Casimir bounds for Cr₆V as a ring of 7

Sites 1…6 are Cr³⁺ (s = 3/2); site 7 is V⁴⁺ (s = 1/2). H = Σ J Sᵢ·Sⱼ over 7 bonds (model values, cm⁻¹):
J = 12 on 1–2, 2–3, 3–4, 4–5, 5–6
J = 2 on 1–7, 6–7
Bound E₀, the lowest of its 8192 energies, by splitting H into solvable pieces.

Bounds are rounded outwards (lower ones down, upper ones up). Gaps, the slack and its shares come from the printed numbers.

If H is a sum of pieces, E₀ is at least the sum of their lowest eigenvalues. S(A) sums the spins on the sites A, so S(A)² = Σ s(s+1) + 2Σ Sᵢ·Sⱼ. Two such spins of sizes a and b, coupled to c (written a ⊗ b → c), have S(A)·S(B) = [c(c+1) − a(a+1) − b(b+1)]/2. Images are under (1 6)(2 5)(3 4).

Minimizing each bond, E₀ ≥ −5×12×(3/2)×(3/2 + 1) − 2×2×(1/2)×(3/2 + 1) = −230. That would need S₂·S(1,3) = −2×3.75 = −7.5, below its minimum −6.

A star is a site with some of its neighbours. A linear program shares the couplings among stars:
  2 S₁·S(2,7) ≥ −2×(3/2)×(2 + 1) = −9; likewise S₆·S(5,7)
  6 S₂·S(1,3) ≥ −6×(3/2)×(3 + 1) = −36; likewise S₅·S(4,6)
  6 S₃·S(2,4) ≥ −6×(3/2)×(3 + 1) = −36; likewise S₄·S(3,5)
  4 S₁·S₂ ≥ −4×(3/2)×(3/2 + 1) = −15; likewise S₅·S₆
Pairs in several pieces get their full J: 6 + 4 + 2 = 12 on 1–2; 2×6 = 12 on 2–3, 3–4 (and pairs equivalent by symmetry). So E₀ ≥ −2×9 − 2×36 − 2×36 − 2×15 = −192.

S(A)², S(B)² and S(A)·S(B) commute, so mixed pieces are solvable too, bonded or not:
  −(7/20) S₂·S(4,6,7) + (3/40) S(4,6,7)² is least at 3/2 ⊗ 7/2 → 5: −(7/20)×(21/4) + (3/40)×(63/4) = −21/32 [2 images]
  (13/2) S₂·S(1,3) + (9/8) S(1,3)² is least at 3/2 ⊗ 3 → 3/2: (13/2)×(−6) + (9/8)×12 = −51/2 [2 images]
  −(17/20) S₂·S(6,7) + (13/40) S(6,7)² is least at 3/2 ⊗ 1 → 5/2: −(17/20)×(3/2) + (13/40)×2 = −5/8 [2 images]
  −(12/5) S₃·S(1,5) + (3/5) S(1,5)² is least at 3/2 ⊗ 3 → 9/2: −(12/5)×(9/2) + (3/5)×12 = −18/5 [2 images]
  (11/2) S₃·S(2,4) + (11/8) S(2,4)² is least at 3/2 ⊗ 3 → 3/2: (11/2)×(−6) + (11/8)×12 = −33/2 [2 images]
  (6/5) S₇·S(1,2) + (11/4) S(1,2)² is least at 1/2 ⊗ 0 → 1/2: (6/5)×0 + (11/4)×0 = 0 [2 images]
  −(3/20) S₇·S(3,4) + (1/2) S(3,4)² is least at 1/2 ⊗ 0 → 1/2: −(3/20)×0 + (1/2)×0 = 0
Pairs in several pieces get their full J: 13/2 + 11/2 = 12 on 1–2, 2–3; 9/4 + 3/20 − 12/5 = 0 on 1–3; 6/5 − 7/20 − 17/20 = 0 on 1–5, 2–7; 6/5 + 13/20 + 3/20 = 2 on 1–7; 11/4 − 7/20 − 12/5 = 0 on 2–4; 2×11/2 + 1 = 12 on 3–4; 3/20 − 3/20 = 0 on 3–7 (and pairs equivalent by symmetry). Subtract the squares' s(s+1) terms, (507/20)×(15/4) + (4/5)×(3/4) = 7653/80. So E₀ ≥ −2×21/32 − 2×51/2 − 2×5/8 − 2×18/5 − 2×33/2 − 7653/80 = −7577/40.

Any state's mean energy bounds E₀ from above. A collinear state with 2, 4, 6 down frustrates 1–7 and gives −5×27 − 1.5 + 1.5 = −135. In a coupled state Sᵢ acts as gᵢS(A) (projection theorem), with g = 1 at first. Joining A to B adds the energy K times the product S(A)·S(B), where K = Σ J gᵢgⱼ over the bonds between them:
  Align S(1,3) to 3: g = 1/2.
  Align S(4,6) to 3: g = 1/2.
  S(1,3) with S₂, 3 ⊗ 3/2 → 3/2: product (3.75 − 12 − 3.75)/2 = −6, K = 2×12×(1/2) = 12, energy −72; g scales by (12 − 6)/3.75 = 8/5 and −3/5.
  S(1,2,3) with S₅, 3/2 ⊗ 3/2 → 3: product (12 − 3.75 − 3.75)/2 = 2.25, K = 0, energy 0; g scales by 1/2 and 1/2.
  S(1,2,3,5) with S(4,6), 3 ⊗ 3 → 0: product (0 − 12 − 12)/2 = −12, K = 12×(2/5)×(1/2) + 2×12×(1/2)×(1/2) = 8.4, energy −100.8.
So E₀ ≤ −72 − 100.8 = −172.8, with S = 1/2 carried by S₇.

method | certified E₀ | relative gap to −177.21
7 bonds | ≥ −230.00 | 30%
+ 7 stars | ≥ −192.00 | 8.3%
13 pieces as above | ≥ −189.43 | 6.9%
best mixed pieces found (0.2 s) | ≥ −189.34 | 6.8%
SDP, ⟨O†O⟩ ≥ 0 for O linear in the spins (12 moments, <0.1 s) | ≥ −225.62 | 27%
SDP, O quadratic (123 moments, 0.2 s) | ≥ −178.19 | 0.55%
collinear | ≤ −135.00 | 24%
coupled | ≤ −172.80 | 2.5%
diagonalization (blocks ≤ 240, 0.2 s) | −177.22 to −177.21 | 0

Uncertified ⟨Sᵢ·Sⱼ⟩, averaged over images, in the ground state (coupled state in brackets): −3.23 (−3.00) on 1–2, −0.06 (0.00) on 1–7, −2.65 (−3.00) on 2–3, −2.99 (−2.40) on 3–4. The last split's slack, −177.21 + 189.425 = 12.215, divides among its pieces by how far their means in that state (from unrounded correlations) exceed their minima:
piece | mean | minimum | share with images
1.2 S₇·S(1,2) + 2.75 S(1,2)² | 2.85 | 0 | 47%
5.5 S₃·S(2,4) + 1.375 S(2,4)² | −15.4 | −16.5 | 18%
−0.85 S₂·S(6,7) + 0.325 S(6,7)² | −0.10 | −0.625 | 9%
6.5 S₂·S(1,3) + 1.125 S(1,3)² | −25.01 | −25.5 | 8%
−2.4 S₃·S(1,5) + 0.6 S(1,5)² | −3.12 | −3.6 | 8%
−0.15 S₇·S(3,4) + 0.5 S(3,4)² | 0.76 | 0 | 6%
−0.35 S₂·S(4,6,7) + 0.075 S(4,6,7)² | −0.37 | −21/32 | 5%
Rounding makes the shares total 101%.

Diagonalization finds S = 1/2 for the ground state. It puts other total spins, led by 3/2, above −172.60, so at least 4.61 cm⁻¹ higher.